The saturation field of a spin-(½, 3/2, 1) Heisenberg strip with three sites, two triangles and one pendant spin per cell

Each cell n ∈ ℤ has spins aₙ, bₙ and cₙ of lengths ½, 3/2 and 1 (ħ = 1), and

H = H₀ − h Sᶻ_total, with H₀ = Σₙ [aₙ·bₙ + aₙ·cₙ + cₙ·aₙ₊₁ + aₙ·aₙ₊₁ + cₙ·cₙ₊₁].

Bracket h_sat, the least h at which the polarized state is a ground state.

Upper bounds are rounded up.

The polarized state has ⟨H₀⟩ = 3/4 + 2 × 1/2 + 1/4 + 1 = 3 per cell. A magnon (one spin lowered by a step) of momentum k costs an eigenvalue of h + T, where the Hermitian matrix T has

T_aa = −4.5 + cos k, T_bb = −0.5, T_cc = −3 + 2 cos k, T_ab = 0.5√3, T_ac = 0.5√2 (1 + e^(−ik)), T_bc = 0.

With u = cos k, det(h + T) = h³ + 3uh² − 8h² + 2u²h − 14.5uh + 15.5h − u² + 5u − 4. This is h(h² − 5h + 3) at k = 0 and (h − 5)(h² − 6h + 2) at k = π. Over all k, the largest root in h occurs at k ≈ 0.875π. Below it a magnon lowers the energy, so h_sat ≥ h₁ ≈ 5.662577.

For each spin let ν = s − Sᶻ and β = S⁺/√(2s). Then, summing the quadratic form over sites, H = const + β†(h + T)β + V, with

V = Σₙ [ν(aₙ)ν(bₙ) + ν(aₙ)ν(cₙ) + ν(cₙ)ν(aₙ₊₁) + ν(aₙ)ν(aₙ₊₁) + ν(cₙ)ν(cₙ₊₁) + (h − 0.5) ν(bₙ)(ν(bₙ) − 1)/3 + (h − 3) ν(cₙ)(ν(cₙ) − 1)/2].

Every part is nonnegative at h₁, so h_sat = h₁ exactly.

For comparison, H is the sum of the translates of

K = a₂·b₂ + a₂·c₂ + (1/2) (c₁·a₂ + c₂·a₃) + a₂·a₃ + c₁·c₂ − h[(1/2) (aᶻ₂ + aᶻ₃ + cᶻ₁ + cᶻ₂) + bᶻ₂],

whose polarized state lies below all its states with 1, 2, 3 and 4 magnons beyond h ≈ 7.7791, 5.670, 4.258 and 3.049 respectively (no larger number needs more than the highest of these), so h_sat ≤ 7.780. Adding to K the best terms that cancel between translates gives 5.66258.

With coupling g on cₙ·cₙ₊₁, the cluster c₁…c₃ confirms each h₁ as h_sat to 0.00001:

g | h₁ | reached at
−1 | 3 + √7 ≈ 5.6458 | k = π
0.25 | 3 + √7 ≈ 5.6458 | k = π
0.5 | 3 + √7 ≈ 5.6458 | k = π
1.5 | 7 | k = π
2 | 9 | k = π
3 | 13 | k = π